Cutting a C₁₃H₁₁ radical with two hexagons into fragments: lower bounds in the extended Hubbard model

The molecule is C₁₃H₁₁, with the SMILES [CH2]C1=CC=C2C=CC(=C)C=C2C1=C. Its 13 carbons, numbered in that order, have one π orbital each, and the 14 bonds are 1–2–…–9, 10–11–12–13, 2–12, 5–11 and 8–10. The Hamiltonian is H = −t Σ hᵢⱼ + U Σ nᵢ↑nᵢ↓ + V Σ (nᵢ − 1)(nⱼ − 1), where hᵢⱼ = Σσ (c†ᵢσ cⱼσ + h.c.) hops along a bond. Here t = 1, U = 4 and V = 1.5 on the bonds, so energies are in units of t.

We bound E₀, the lowest energy of this finite lattice model with 13 π electrons, using interacting pieces of at most six atoms.

Bounds are rounded outwards (lower ones down, upper ones up, after a tiny safety margin that can shift even round values). Gaps and percentages come from the printed numbers.

From above, the best determinant found gives −8.771 and a matrix-product state of bond dimension 200 gives E₀ ≤ −9.954, with a hopping energy of −14.8. For a lower bound, put xᵢ = nᵢ − 1 and qᵢ = xᵢ²/2. Since Σxᵢ = 0, the on-site terms equal 4Σqᵢ. If H is cut into pieces, E₀ is at least the sum of their lowest eigenvalues, each taken over all electron numbers N and spins S (Anderson's bound).

Start with the stars (an atom and its neighbours). A piece that lies inside a larger one is dropped. Each term is shared equally among those of the 10 pieces that contain it. Like pieces share a row.

piece | how many | N, S | energy ≥
−h₁₂ − (1/2)(h₂₃ + h₂,₁₂) + 4q₁ + (4/3)(q₂ + q₃ + q₁₂) + (3/2)x₁x₂ + (3/4)(x₂x₃ + x₂x₁₂) | 2 | 4, 1 | −1.834
−(1/2)(h₂₃ + h₃₄) + (4/3)(q₂ + q₃ + q₄) + (3/4)(x₂x₃ + x₃x₄) | 2 | 3, 1/2 | −1.053
−(1/2)(h₂,₁₂ + h₁₁,₁₂) − h₁₂,₁₃ + (4/3)(q₂ + q₁₂) + q₁₁ + 4q₁₃ + (3/4)(x₂x₁₂ + x₁₁x₁₂) + (3/2)x₁₂x₁₃ | 1 | 4, 1 | −1.852
−(1/2)(h₃₄ + h₄₅) + (4/3)(q₃ + q₄) + q₅ + (3/4)(x₃x₄ + x₄x₅) | 3 | 3, 1/2 | −1.096
−(1/2)(h₄₅ + h₅₆ + h₅,₁₁) + (4/3)(q₄ + q₆) + q₅ + q₁₁ + (3/4)(x₄x₅ + x₅x₆ + x₅x₁₁) | 2 | 4, 1 | −1.426

So E₀ ≥ −2×1.834 − 2×1.053 − 1.852 − 3×1.096 − 2×1.426 = −13.766. The pieces' ground states disagree: ⟨h₂₃⟩ is 0.73 in {1, 2, 3, 12} but 1.34 in {2, 3, 4} (the trial state has 0.79), and ⟨q₁₁⟩ is 0.058 in {2, 11, 12, 13} but 0.235 in {5, 10, 11, 12} (the trial state has 0.184). Moving a little of a term to the piece where it contributes the higher energy raises the sum.

The next table tunes the shares, then adds a free-electron piece that spans the whole graph (its minimum is −Σ|one-electron levels|), and then lets overlapping pieces trade terms Sᵢ·Sⱼ, xᵢxⱼ and longer hops that cancel in the sum. A linking piece is a bond that those rings miss, with its neighbours if that makes at most six.

pieces | how many | atoms in each | equal | tuned | free piece | trades | gap/hopping energy | seconds
bonds | 14 | 2 | −25.80 | −25.62 | −15.78 | −15.78 | 39% | 1.9
stars | 10 | 3–4 | −13.77 | −11.58 | −11.58 | −11.56 | 11% | 3.9
connected triples | 20 | 3 | −16.08 | −14.22 | −13.18 | −13.12 | 21% | 6.0
hexagons with linking pieces | 5 | 4–6 | −13.65 | −11.81 | −11.62 | −11.37 | 9.6% | 13
connected sets of four | 31 | 4 | −15.94 | −11.53 | −11.53 | −11.15 | 8.1% | 27
bonds with all their neighbours | 11 | 4–6 | −13.53 | −11.19 | −11.19 | −10.74 | 5.3% | 30

For the bonds with all their neighbours, the three steps remove 65%, 0% and 13% of the equal shares' gap. The connected sets of four end above the hexagons with linking pieces, although the latter have up to six atoms.

Here is a whole certificate on the bonds with all their neighbours, with the shares from the column “tuned” rounded. Two pieces are left with no terms. A piece's slack is its mean in the trial state less its bound.

piece | copies | N, S | energy ≥ | slack
−(h₁₂ + h₂₃) − 0.45(h₂,₁₂ + h₃₄) + 3.95q₁ + 4q₂ + 3.1q₃ + 0.4q₄ − 0.05q₁₂ + 1.5(x₁x₂ + x₂x₃) + 0.75x₂x₁₂ + 0.65x₃x₄ | 1 | 4, 0 or 6, 0 | −2.286 | 0.161
0.05(q₁ + q₂ + q₁₃) + 0.1q₁₂ + 0.05(x₂x₁₂ + x₁₂x₁₃) | 1 | tie, 3 to 5 electrons | −0.001 | 0.023
−0.55h₂,₁₂ − 0.4h₅,₁₁ − 0.45h₁₀,₁₁ − 0.85h₁₁,₁₂ − h₁₂,₁₃ − 0.05q₂ + 0.15q₅ + 0.3q₁₀ + 2.95q₁₁ + 3.9q₁₂ + 3.95q₁₃ + 0.7(x₂x₁₂ + x₁₀x₁₁) + 0.55x₅x₁₁ + 1.3x₁₁x₁₂ + 1.45x₁₂x₁₃ | 1 | 5, 1/2 or 7, 1/2 | −2.493 | 0.195
−0.55h₃₄ − 0.75h₄₅ − 0.25(h₅₆ + h₅,₁₁) + 0.9q₃ + 3.35q₄ + 1.95q₅ + 0.25q₆ + 0.1q₁₁ + 0.85x₃x₄ + 1.05x₄x₅ + 0.45x₅x₆ + 0.4x₅x₁₁ | 1 | 5, 1/2 | −1.514 | 0.250
−0.25h₄₅ − 0.75h₅₆ − 0.2h₅,₁₁ − 0.6h₆₇ + 0.25q₄ + 1.85q₅ + 3.15q₆ + 0.95q₇ + 0.1q₁₁ + 0.45x₄x₅ + 1.05x₅x₆ + 0.4x₅x₁₁ + 0.8x₆x₇ | 1 | 4, 0 or 6, 0 | −1.579 | 0.253
0.05q₇ | 1 | 1, 1/2 | −0.001 | 0.009
−0.15(h₅,₁₁ + h₁₁,₁₂) − 0.3h₁₀,₁₁ + 0.05(q₅ + q₈ + q₁₂) + 0.95q₁₀ + 0.85q₁₁ + 0.15x₅x₁₁ + 0.25(x₈x₁₀ + x₁₀x₁₁) + 0.2x₁₁x₁₂ | 1 | 4, 0 or 6, 0 | −0.495 | 0.097
−0.4h₆₇ − 0.65h₇₈ − 0.45h₈₉ − 0.3h₈,₁₀ + 0.6q₆ + 2.75q₇ + 1.85q₈ + 1.9q₉ − 0.15q₁₀ + 0.7x₆x₇ + x₇x₈ + 0.75x₈x₉ + 0.25x₈x₁₀ | 1 | 4, 0 or 6, 0 | −1.466 | 0.153
−0.35h₇₈ − 0.55h₈₉ − 0.7h₈,₁₀ − 0.25h₁₀,₁₁ + 0.25q₇ + 2.1(q₈ + q₉) + 2.9q₁₀ + 0.5x₇x₈ + 0.75x₈x₉ + x₈x₁₀ + 0.55x₁₀x₁₁ | 1 | 5, 1/2 | −1.426 | 0.164

So E₀ ≥ −2.286 − 0.001 − 2.493 − 1.514 − 1.579 − 0.001 − 0.495 − 1.466 − 1.426 = −11.261. The slacks add up to 1.305, which is this certificate's gap up to rounding, and 19% of that lies in the piece on {4, 5, 6, 7, 11}. The best entry in the table of all the cuts gives −10.74 ≤ E₀ ≤ −9.954.